A sum of squares for free fermions on an infinite chain of linked squares

The c are fermion operators, and n = c†c. The number of particles is free. H is the sum of h over all shifts of the site numbers by multiples of 4. Enclose the ground-state energy per cell, e₀, for
  (a) h = n₄ − (2c†₁c₂ + 2c†₁c₃ + 2c†₂c₄ + 2c†₃c₄ + 2c†₄c₅ + h.c.)
  (b) h = −n₄ − (c†₁c₂ + c†₁c₃ + c†₂c₄ + c†₃c₄ + c†₄c₅ + h.c.)

Bounds are rounded outwards (lower ones down, upper ones up). Percentages come from the rounded numbers as printed.

(a) The aim is to write the energy as a constant plus squares A†A, whose means cannot be negative. H is unchanged by complex conjugation and shifts. Average the ground state over the group that these generate, and write ≃ between operators that then have equal means. Then h ≃ n₄ − 4c†₁c₂ − 4c†₁c₃ − 4c†₂c₄ − 4c†₃c₄ − 4c†₄c₅. Take
  A₁ = 2c₁ − 3c₄ + 4c₅ − 2c₆ − 2c₇ − c₈
    A₁†A₁ = 4n₁ + 9n₄ + 16n₅ + 4n₆ + 4n₇ + n₈ − (6c†₁c₄ − 8c†₁c₅ + 4c†₁c₆ + 4c†₁c₇ + 2c†₁c₈ + 12c†₄c₅ − 6c†₄c₆ − 6c†₄c₇ − 3c†₄c₈ + 8c†₅c₆ + 8c†₅c₇ + 4c†₅c₈ − 4c†₆c₇ − 2c†₆c₈ − 2c†₇c₈ + h.c.) ≃ 20n₁ + 4n₂ + 4n₃ + 10n₄ − 16c†₁c₂ − 16c†₁c₃ − 20c†₁c₄ + 16c†₁c₅ − 8c†₁c₆ − 8c†₁c₇ − 4c†₁c₈ + 8c†₂c₃ + 4c†₂c₄ + 4c†₃c₄ − 24c†₄c₅ + 12c†₄c₆ + 12c†₄c₇ + 6c†₄c₈
  A₂ = 4c₁ − 4c₂ − 4c₃ + 7c₄ − 2c₅
    A₂†A₂ = 16n₁ + 16n₂ + 16n₃ + 49n₄ + 4n₅ − (16c†₁c₂ + 16c†₁c₃ − 28c†₁c₄ + 8c†₁c₅ − 16c†₂c₃ + 28c†₂c₄ − 8c†₂c₅ + 28c†₃c₄ − 8c†₃c₅ + 14c†₄c₅ + h.c.) ≃ 20n₁ + 16n₂ + 16n₃ + 49n₄ − 32c†₁c₂ − 32c†₁c₃ + 56c†₁c₄ − 16c†₁c₅ + 32c†₂c₃ − 56c†₂c₄ + 16c†₂c₅ − 56c†₃c₄ + 16c†₃c₅ − 28c†₄c₅
  A₃ = 4c†₁ + 4c†₂ + 4c†₃ + 5c†₄ + 2c†₅
    A₃†A₃ = 77 − 16n₁ − 16n₂ − 16n₃ − 25n₄ − 4n₅ − (16c†₁c₂ + 16c†₁c₃ + 20c†₁c₄ + 8c†₁c₅ + 16c†₂c₃ + 20c†₂c₄ + 8c†₂c₅ + 20c†₃c₄ + 8c†₃c₅ + 10c†₄c₅ + h.c.) ≃ 77 − 20n₁ − 16n₂ − 16n₃ − 25n₄ − 32c†₁c₂ − 32c†₁c₃ − 40c†₁c₄ − 16c†₁c₅ − 32c†₂c₃ − 40c†₂c₄ − 16c†₂c₅ − 40c†₃c₄ − 16c†₃c₅ − 20c†₄c₅
  A₄ = 2c†₁ − 3c†₄ − 4c†₅ − 2c†₆ − 2c†₇ − c†₈
    A₄†A₄ = 38 − 4n₁ − 9n₄ − 16n₅ − 4n₆ − 4n₇ − n₈ + (6c†₁c₄ + 8c†₁c₅ + 4c†₁c₆ + 4c†₁c₇ + 2c†₁c₈ − 12c†₄c₅ − 6c†₄c₆ − 6c†₄c₇ − 3c†₄c₈ − 8c†₅c₆ − 8c†₅c₇ − 4c†₅c₈ − 4c†₆c₇ − 2c†₆c₈ − 2c†₇c₈ + h.c.) ≃ 38 − 20n₁ − 4n₂ − 4n₃ − 10n₄ − 16c†₁c₂ − 16c†₁c₃ + 4c†₁c₄ + 16c†₁c₅ + 8c†₁c₆ + 8c†₁c₇ + 4c†₁c₈ − 8c†₂c₃ − 4c†₂c₄ − 4c†₃c₄ − 24c†₄c₅ − 12c†₄c₆ − 12c†₄c₇ − 6c†₄c₈
Let W = A₁†A₁ + A₂†A₂ + A₃†A₃ + A₄†A₄, and compare it with the energy term by term:
operator | coefficient in W | in 24h
c†₁c₂ | −16 − 32 − 32 − 16 = −96 | −96
c†₁c₃ | −16 − 32 − 32 − 16 = −96 | −96
c†₂c₄ | 4 − 56 − 40 − 4 = −96 | −96
c†₃c₄ | 4 − 56 − 40 − 4 = −96 | −96
c†₄c₅ | −24 − 28 − 20 − 24 = −96 | −96
n₄ | 10 + 49 − 25 − 10 = 24 | 24
n₁ | 20 + 20 − 20 − 20 = 0 | 0
c†₁c₄ | −20 + 56 − 40 + 4 = 0 | 0
c†₁c₅ | 16 − 16 − 16 + 16 = 0 | 0
c†₁c₆ | −8 + 8 = 0 | 0
c†₁c₇ | −8 + 8 = 0 | 0
c†₁c₈ | −4 + 4 = 0 | 0
c†₄c₆ | 12 − 12 = 0 | 0
c†₄c₇ | 12 − 12 = 0 | 0
c†₄c₈ | 6 − 6 = 0 | 0
n₂ | 4 + 16 − 16 − 4 = 0 | 0
c†₂c₃ | 8 + 32 − 32 − 8 = 0 | 0
n₃ | 4 + 16 − 16 − 4 = 0 | 0
c†₂c₅ | 16 − 16 = 0 | 0
c†₃c₅ | 16 − 16 = 0 | 0
1 | 77 + 38 = 115 | 0
So 24h ≃ W − 115. As ⟨W⟩ ≥ 0, e₀ ≥ −115/24 ≥ −4.7917.

For an upper bound, take the state (unnormalized; a ket lists its sites' occupations, and its own creation operators stand in the order of those sites), repeated every four sites:
  3|1100⟩ + 7|1010⟩ + 6|1001⟩ + 5|0110⟩ + 6|0101⟩ + 3|0011⟩ on sites 3, 4, 5 and 6, with ⟨c†₅c₆⟩ = 18/41, ⟨c†₃c₄⟩ = 71/164, ⟨c†₄c₅⟩ = 39/164, ⟨n₄⟩ = 35/82
The blocks are created one after another. Between two of them, hopping has mean 0, and densities are independent. This gives −4·(18/41) − 4·(71/164) − 4·(39/164) = −182/41 from the hopping and 35/82 from the site terms. So ⟨h⟩ = −329/82 ≤ −4.0121.

Hence −4.7917 ≤ e₀ ≤ −4.0121, a gap of 18% of the energy that the trial state gains by hopping (4.439). A ring of 12 sites gives −4.393 (uncertified).

(b) Average as before. Then h ≃ −n₄ − 2c†₁c₂ − 2c†₁c₃ − 2c†₂c₄ − 2c†₃c₄ − 2c†₄c₅. Take
  A₁ = 3c₁ − 4c₂ − 4c₃ + 4c₄ − 3c₅
    A₁†A₁ = 9n₁ + 16n₂ + 16n₃ + 16n₄ + 9n₅ − (12c†₁c₂ + 12c†₁c₃ − 12c†₁c₄ + 9c†₁c₅ − 16c†₂c₃ + 16c†₂c₄ − 12c†₂c₅ + 16c†₃c₄ − 12c†₃c₅ + 12c†₄c₅ + h.c.) ≃ 18n₁ + 16n₂ + 16n₃ + 16n₄ − 24c†₁c₂ − 24c†₁c₃ + 24c†₁c₄ − 18c†₁c₅ + 32c†₂c₃ − 32c†₂c₄ + 24c†₂c₅ − 32c†₃c₄ + 24c†₃c₅ − 24c†₄c₅
  A₂ = 3c₁ − 4c₄ + 9c₅ − 6c₆ − 6c₇ + 3c₈
    A₂†A₂ = 9n₁ + 16n₄ + 81n₅ + 36n₆ + 36n₇ + 9n₈ − (12c†₁c₄ − 27c†₁c₅ + 18c†₁c₆ + 18c†₁c₇ − 9c†₁c₈ + 36c†₄c₅ − 24c†₄c₆ − 24c†₄c₇ + 12c†₄c₈ + 54c†₅c₆ + 54c†₅c₇ − 27c†₅c₈ − 36c†₆c₇ + 18c†₆c₈ + 18c†₇c₈ + h.c.) ≃ 90n₁ + 36n₂ + 36n₃ + 25n₄ − 108c†₁c₂ − 108c†₁c₃ + 30c†₁c₄ + 54c†₁c₅ − 36c†₁c₆ − 36c†₁c₇ + 18c†₁c₈ + 72c†₂c₃ − 36c†₂c₄ − 36c†₃c₄ − 72c†₄c₅ + 48c†₄c₆ + 48c†₄c₇ − 24c†₄c₈
  A₃ = 5c†₁ + 6c†₂ + 6c†₃ + 10c†₄ + 3c†₅
    A₃†A₃ = 206 − 25n₁ − 36n₂ − 36n₃ − 100n₄ − 9n₅ − (30c†₁c₂ + 30c†₁c₃ + 50c†₁c₄ + 15c†₁c₅ + 36c†₂c₃ + 60c†₂c₄ + 18c†₂c₅ + 60c†₃c₄ + 18c†₃c₅ + 30c†₄c₅ + h.c.) ≃ 206 − 34n₁ − 36n₂ − 36n₃ − 100n₄ − 60c†₁c₂ − 60c†₁c₃ − 100c†₁c₄ − 30c†₁c₅ − 72c†₂c₃ − 120c†₂c₄ − 36c†₂c₅ − 120c†₃c₄ − 36c†₃c₅ − 60c†₄c₅
  A₄ = 3c†₁ − 4c†₄ − 4c†₅ − 2c†₆ − 2c†₇ + c†₈
    A₄†A₄ = 50 − 9n₁ − 16n₄ − 16n₅ − 4n₆ − 4n₇ − n₈ + (12c†₁c₄ + 12c†₁c₅ + 6c†₁c₆ + 6c†₁c₇ − 3c†₁c₈ − 16c†₄c₅ − 8c†₄c₆ − 8c†₄c₇ + 4c†₄c₈ − 8c†₅c₆ − 8c†₅c₇ + 4c†₅c₈ − 4c†₆c₇ + 2c†₆c₈ + 2c†₇c₈ + h.c.) ≃ 50 − 25n₁ − 4n₂ − 4n₃ − 17n₄ − 16c†₁c₂ − 16c†₁c₃ + 32c†₁c₄ + 24c†₁c₅ + 12c†₁c₆ + 12c†₁c₇ − 6c†₁c₈ − 8c†₂c₃ + 4c†₂c₄ + 4c†₃c₄ − 32c†₄c₅ − 16c†₄c₆ − 16c†₄c₇ + 8c†₄c₈
Let W = 3A₁†A₁ + A₂†A₂ + 2A₃†A₃ + 3A₄†A₄:
operator | in W | in 180h
c†₁c₂ | 3·(−24) − 108 + 2·(−60) + 3·(−16) = −348 | −360
c†₁c₃ | 3·(−24) − 108 + 2·(−60) + 3·(−16) = −348 | −360
c†₂c₄ | 3·(−32) − 36 + 2·(−120) + 3·4 = −360 | −360
c†₃c₄ | 3·(−32) − 36 + 2·(−120) + 3·4 = −360 | −360
c†₄c₅ | 3·(−24) − 72 + 2·(−60) + 3·(−32) = −360 | −360
n₄ | 3·16 + 25 + 2·(−100) + 3·(−17) = −178 | −180
n₁ | 3·18 + 90 + 2·(−34) + 3·(−25) = 1 | 0
c†₁c₄ | 3·24 + 30 + 2·(−100) + 3·32 = −2 | 0
c†₁c₅ | 3·(−18) + 54 + 2·(−30) + 3·24 = 12 | 0
n₂ | 3·16 + 36 + 2·(−36) + 3·(−4) = 0 | 0
c†₂c₃ | 3·32 + 72 + 2·(−72) + 3·(−8) = 0 | 0
c†₂c₅ | 3·24 + 2·(−36) = 0 | 0
n₃ | 3·16 + 36 + 2·(−36) + 3·(−4) = 0 | 0
c†₃c₅ | 3·24 + 2·(−36) = 0 | 0
c†₁c₆ | −36 + 3·12 = 0 | 0
c†₁c₇ | −36 + 3·12 = 0 | 0
c†₁c₈ | 18 + 3·(−6) = 0 | 0
c†₄c₆ | 48 + 3·(−16) = 0 | 0
c†₄c₇ | 48 + 3·(−16) = 0 | 0
c†₄c₈ | −24 + 3·8 = 0 | 0
1 | 2·206 + 3·50 = 562 | 0
So 180h ≃ W − 562 − n₁ − 2n₄ − 12c†₁c₂ − 12c†₁c₃ + 2c†₁c₄ − 12c†₁c₅. As ⟨W⟩ ≥ 0 and products of n's have means in [0, 1] and the other terms in [−½, ½], e₀ ≥ (−562 − 1 − 2 − 6 − 6 − 1 − 6)/180 = −146/45 ≥ −3.2445.

For an upper bound, take the state, repeated every four sites:
  |1100⟩ + 2|1010⟩ + 2|1001⟩ + 3|0110⟩ + 3|0101⟩ + |0011⟩ on sites 3, 4, 5 and 6, with ⟨c†₅c₆⟩ = 13/28, ⟨c†₃c₄⟩ = 3/7, ⟨c†₄c₅⟩ = 5/28, ⟨n₄⟩ = 19/28
This gives −2·(13/28) − 2·(3/7) − 2·(5/28) = −15/7 from the hopping and −19/28 from the site terms. So ⟨h⟩ = −79/28 ≤ −2.8214.

Hence −3.2445 ≤ e₀ ≤ −2.8214, a gap of 20% of the energy that the trial state gains by hopping (2.143). A ring of 12 sites gives −3.088.